Three strictly correlated electrons in a dot of 13 squares

In the continuous plane, the density ρ is constant on unit squares, listed with their lowest corners: A (0,0) 0.1, B (1,0) 0.2, C (3,0) 0.05, D (0,1) 0.2, E (1,1) 0.45, F (2,1) 0.45, G (3,1) 0.15, H (0,2) 0.15, J (1,2) 0.4, K (2,2) 0.4, L (3,2) 0.15, M (1,3) 0.15, P (2,3) 0.15. Pairs at distance d repel with w = 1/d. V is the least mean repulsion of any plan, a joint distribution of the 3 positions with density ρ.

Bounds on V are rounded outwards (lower ones down, upper ones up). Gaps come from the printed numbers.

With ∫rρ = (5.75, 5.85) and ∫r²ρ = 27.30, the mean d² of a pair is at most about (27.30 − 67.29/3) = 4.87, which would need a fixed centre of mass. As w is falling and convex in d², V ≥ 1.359.

A plan on cell centres becomes a continuous one, with the same distances, when all particles slide together across their cells. This one gives V ≤ 1.700:
probability | cells | d² | repulsion, rounded
0.1 | AFJ | 5, 5, 2 | 0.447 + 0.447 + 0.707 = 1.601
0.1 | BFJ | 2, 4, 2 | 0.707 + 0.500 + 0.707 = 1.914
0.1 | BJL | 4, 8, 4 | 0.500 + 0.354 + 0.500 = 1.354
0.05 | CEK | 5, 5, 2 | 0.447 + 0.447 + 0.707 = 1.601
0.05 | DFJ | 4, 2, 2 | 0.500 + 0.707 + 0.707 = 1.914
0.15 | DFP | 4, 8, 4 | 0.500 + 0.354 + 0.500 = 1.354
0.1 | EGK | 4, 2, 2 | 0.500 + 0.707 + 0.707 = 1.914
0.05 | EGM | 4, 4, 8 | 0.500 + 0.500 + 0.354 = 1.354
0.15 | EHK | 2, 2, 4 | 0.707 + 0.707 + 0.500 = 1.914
0.1 | EKM | 2, 4, 2 | 0.707 + 0.500 + 0.707 = 1.914
0.05 | FJL | 2, 2, 4 | 0.707 + 0.707 + 0.500 = 1.914

For a lower bound, take any plan and round each coordinate up or down at random, independently and without bias, to a mesh of spacing h. That adds a variance of h²/6 on average, so if w″ ≤ κ the repulsion rises by at most κh²/6 for each pair and axis, or κh² in all. Lowering 1/d to (3c² − d²)/(2c³) for d < c makes κ = 2/c³. Whatever the plan, each cell's weight goes equally to its corners, giving node occupations m. So for any potential u on the nodes, the rounded plan costs at least the mesh bound, Σmu + min(repulsion − Σu), minimized over all their configurations. For h = 1 and c = 2.2, with an optimal u rounded:
y = 0, x = 0, 1, 2, 3, 4: m = 0.025, 0.075, 0.05, 0.0125, 0.0125; u = 0, 0.174, 0.238, 0.168, 0
y = 1, x = 0, 1, 2, 3, 4: m = 0.075, 0.2375, 0.275, 0.1625, 0.05; u = 0.174, 0.428, 0.516, 0.392, 0.138
y = 2, x = 0, 1, 2, 3, 4: m = 0.0875, 0.3, 0.425, 0.2875, 0.075; u = 0.244, 0.522, 0.657, 0.486, 0.208
y = 3, x = 0, 1, 2, 3, 4: m = 0.0375, 0.175, 0.275, 0.175, 0.0375; u = 0.174, 0.398, 0.492, 0.369, 0.144
y = 4, x = 1, 2, 3: m = 0.0375, 0.075, 0.0375; u = 0.144, 0.214, 0.144
Rounded down, Σmu is 1.2750 and the minimum is 0.0744, with particles at (2, 2), (2, 2) and (2, 2).

Finer meshes, with upper bounds from sliding plans across cells of side h (the best of which stands for V in gap/V), give
h | nodes | c | mesh bound | κh², rounded up | V ≥ | V ≤ | gap/V | time
1 | 23 | 2.2 | 1.349 | 0.188 | 1.161 | 1.700 | 35% | 0.03 s
1/2 | 71 | 1.8 | 1.463 | 0.086 | 1.377 | 1.564 | 12% | 0.1 s
1/3 | 145 | 1.7 | 1.489 | 0.046 | 1.443 | 1.548 | 6.8% | 0.5 s
1/4 | 245 | 1.7 | 1.493 | 0.026 | 1.467 | 1.541 | 4.8% | 2 s
1/6 | 523 | 1.6 | 1.510 | 0.014 | 1.496 | 1.537 | 2.7% | 25 s

Averages over the finest plan (uncertified):
one electron in | the others' centre | nearest neighbour
A, around (0.5, 0.5) | (2.3, 2.2) | 2.2
B, around (1.5, 0.5) | (2.1, 2.4) | 1.9
C, around (3.5, 0.5) | (1.6, 2.0) | 2.3
D, around (0.5, 1.5) | (2.5, 2.2) | 1.8
E, around (1.5, 1.5) | (2.3, 2.3) | 1.6
F, around (2.5, 1.5) | (1.5, 2.3) | 1.6
G, around (3.5, 1.5) | (1.6, 2.1) | 1.9
H, around (0.5, 2.5) | (2.3, 1.9) | 1.9
J, around (1.5, 2.5) | (2.2, 1.5) | 1.6
K, around (2.5, 2.5) | (1.5, 1.6) | 1.6
L, around (3.5, 2.5) | (1.4, 1.6) | 1.9
M, around (1.5, 3.5) | (2.1, 1.6) | 1.9
P, around (2.5, 3.5) | (1.7, 1.6) | 1.9